A one-dimensional mixture of two Bose gases and two Fermi gases with contact repulsion

Spinless particles fill an infinite line, with ħ = 1, total density 1 and pair potentials λc δ(x − x′). We bound the ground-state energy per particle, E, at λ = 0.05, 0.1, 0.5 and 10.

Species | Density | Mass | c with A | c with B | c with C | c with D
A (boson) | 0.4 | 1 | 6 | 3 | 2 | 0
B (boson) | 0.4 | 1 | 3 | 3 | 2 | 3
C (fermion) | 0.1 | 1 | 2 | 2 | – | 4
D (fermion) | 0.1 | 1 | 0 | 3 | 4 | –

Bounds on E and e(γ) are rounded outwards (lower ones down, upper ones up). Gaps come from the printed numbers.

A Lieb–Liniger gas of density n, inverse mass μ and coupling g has the energy density μn³e(γ)/2, with γ = g/(μn). Here e rises from γ at weak coupling to π²/3, and is enclosed from its integral equation, at the unrounded γ. The lowest state of any symmetry is bosonic, so this is a lower bound for any set of species that share μ and g. Split H into such pieces, where the μ's of those that hold a species add to at most its 1/mass, and the g's of those that hold a pair to at most its λc. The pieces' energies add to a lower bound. Like fermions never meet, so their coupling counts as ∞.

λ | Piece | n | μ | g | γ | e(γ) ≥ | Energy
0.05 | ABC | 0.9 | 0.46 | 0.1 | 0.242 | 0.1949 | 0.03268
0.05 | AB | 0.8 | 0.24 | 0.05 | 0.260 | 0.2083 | 0.01280
0.05 | CD | 0.2 | 0.23 | 0.2 | 4.35 | 1.653 | 0.00152
0.05 | A | 0.4 | 0.3 | 0.15 | 1.25 | 0.7557 | 0.00725
0.05 | C | 0.1 | 0.31 | ∞ | ∞ | 3.289 | 0.00051
0.05 | D | 0.1 | 0.77 | ∞ | ∞ | 3.289 | 0.00127
So E ≥ 0.0560. Unused coupling: BD 0.15.
0.1 | ABC | 0.9 | 0.5 | 0.2 | 0.444 | 0.3313 | 0.06038
0.1 | AB | 0.8 | 0.24 | 0.1 | 0.521 | 0.3786 | 0.02326
0.1 | CD | 0.2 | 0.464 | 0.4 | 4.31 | 1.646 | 0.00305
0.1 | A | 0.4 | 0.26 | 0.3 | 2.88 | 1.321 | 0.01099
0.1 | C | 0.1 | 0.036 | ∞ | ∞ | 3.289 | 0.00006
0.1 | D | 0.1 | 0.536 | ∞ | ∞ | 3.289 | 0.00088
So E ≥ 0.0986. Unused coupling: BD 0.3.
0.5 | ABC | 0.9 | 0.67 | 1 | 1.66 | 0.9251 | 0.2259
0.5 | AB | 0.8 | 0.29 | 0.5 | 2.16 | 1.102 | 0.0818
0.5 | CD | 0.2 | 0.326 | 2 | 30.7 | 2.901 | 0.0038
0.5 | A | 0.4 | 0.04 | 1.5 | 93.8 | 3.153 | 0.0040
0.5 | C | 0.1 | 0.004 | ∞ | ∞ | 3.289 | 7×10⁻⁶
0.5 | D | 0.1 | 0.674 | ∞ | ∞ | 3.289 | 0.0011
So E ≥ 0.316. Unused coupling: BD 1.5.
10 | ABC | 0.9 | 0.995 | 20 | 22.3 | 2.775 | 1.0064
10 | AB | 0.8 | 0.005 | 10 | 2500 | 3.284 | 0.0042
10 | C | 0.1 | 0.005 | ∞ | ∞ | 3.289 | 8×10⁻⁶
10 | D | 0.1 | 1 | ∞ | ∞ | 3.289 | 0.0016
So E ≥ 1.012. Unused coupling: AA 30, BD 30, CD 40.

From above, a group of species shares one Lieb–Liniger wavefunction, with μ averaged over its particles and g over its pairs. Groups that overlap are independent, and add the mean field λc n n′ for each two of their species. Separate domains divide the line; n is then the density inside one, and its energy is weighted by its share.

λ | Group | Domain (share) | n | μ | g | γ | e(γ) ≤ | Energy
0.05 | AB | 1 (1) | 0.8 | 1 | 3/16 | 0.234 | 0.1898 | 0.04859
0.05 | C | 1 (1) | 0.1 | 1 | ∞ | ∞ | 3.290 | 0.00165
0.05 | D | 1 (1) | 0.1 | 1 | ∞ | ∞ | 3.290 | 0.00165
Mean field adds 0.01600, so E ≤ 0.0679.
0.1 | AB | 1 (1) | 0.8 | 1 | 0.375 | 0.469 | 0.3467 | 0.08876
0.1 | C | 1 (1) | 0.1 | 1 | ∞ | ∞ | 3.290 | 0.00165
0.1 | D | 1 (1) | 0.1 | 1 | ∞ | ∞ | 3.290 | 0.00165
Mean field adds 0.03200, so E ≤ 0.1241.
0.5 | A | 1 (0.51) | 40/51 | 1 | 3 | 3.83 | 1.548 | 0.1904
0.5 | D | 1 (0.51) | 10/51 | 1 | ∞ | ∞ | 3.290 | 0.0063
0.5 | B | 2 (0.49) | 40/49 | 1 | 1.5 | 1.84 | 0.9926 | 0.1323
0.5 | C | 2 (0.49) | 10/49 | 1 | ∞ | ∞ | 3.290 | 0.0069
Mean field adds 0.0816, so E ≤ 0.418.
10 | A | 1 (0.45) | 8/9 | 1 | 60 | 67.5 | 3.104 | 0.4905
10 | D | 1 (0.45) | 2/9 | 1 | ∞ | ∞ | 3.290 | 0.0081
10 | B | 2 (0.43) | 40/43 | 1 | 30 | 32.3 | 2.919 | 0.5052
10 | C | 3 (0.12) | 5/6 | 1 | ∞ | ∞ | 3.290 | 0.1142
So E ≤ 1.118.

Method | λ = 0.05 | λ = 0.1 | λ = 0.5 | λ = 10
E ≥, pieces of one species (0.03 s per λ) | 0.0287 | 0.0472 | 0.119 | 0.205
E ≥, pieces of up to two species (0.08 s) | 0.0524 | 0.0910 | 0.275 | 0.772
E ≥, pieces of up to three species (0.1 s) | 0.0560 | 0.0986 | 0.316 | 1.012
E ≥, pieces of up to four species (0.1 s) | 0.0560 | 0.0986 | 0.316 | 1.012
E ≤, all independent | 0.0688 | 0.1273 | 0.520 | 8.206
E ≤, one group | 1.6450 | 1.6450 | 1.645 | 1.645
E ≤, all apart | 0.1704 | 0.2608 | 0.666 | 1.524
E ≤, best grouping | 0.0679 | 0.1241 | 0.418 | 1.118
best gap/upper bound | 18% | 21% | 24% | 9.5%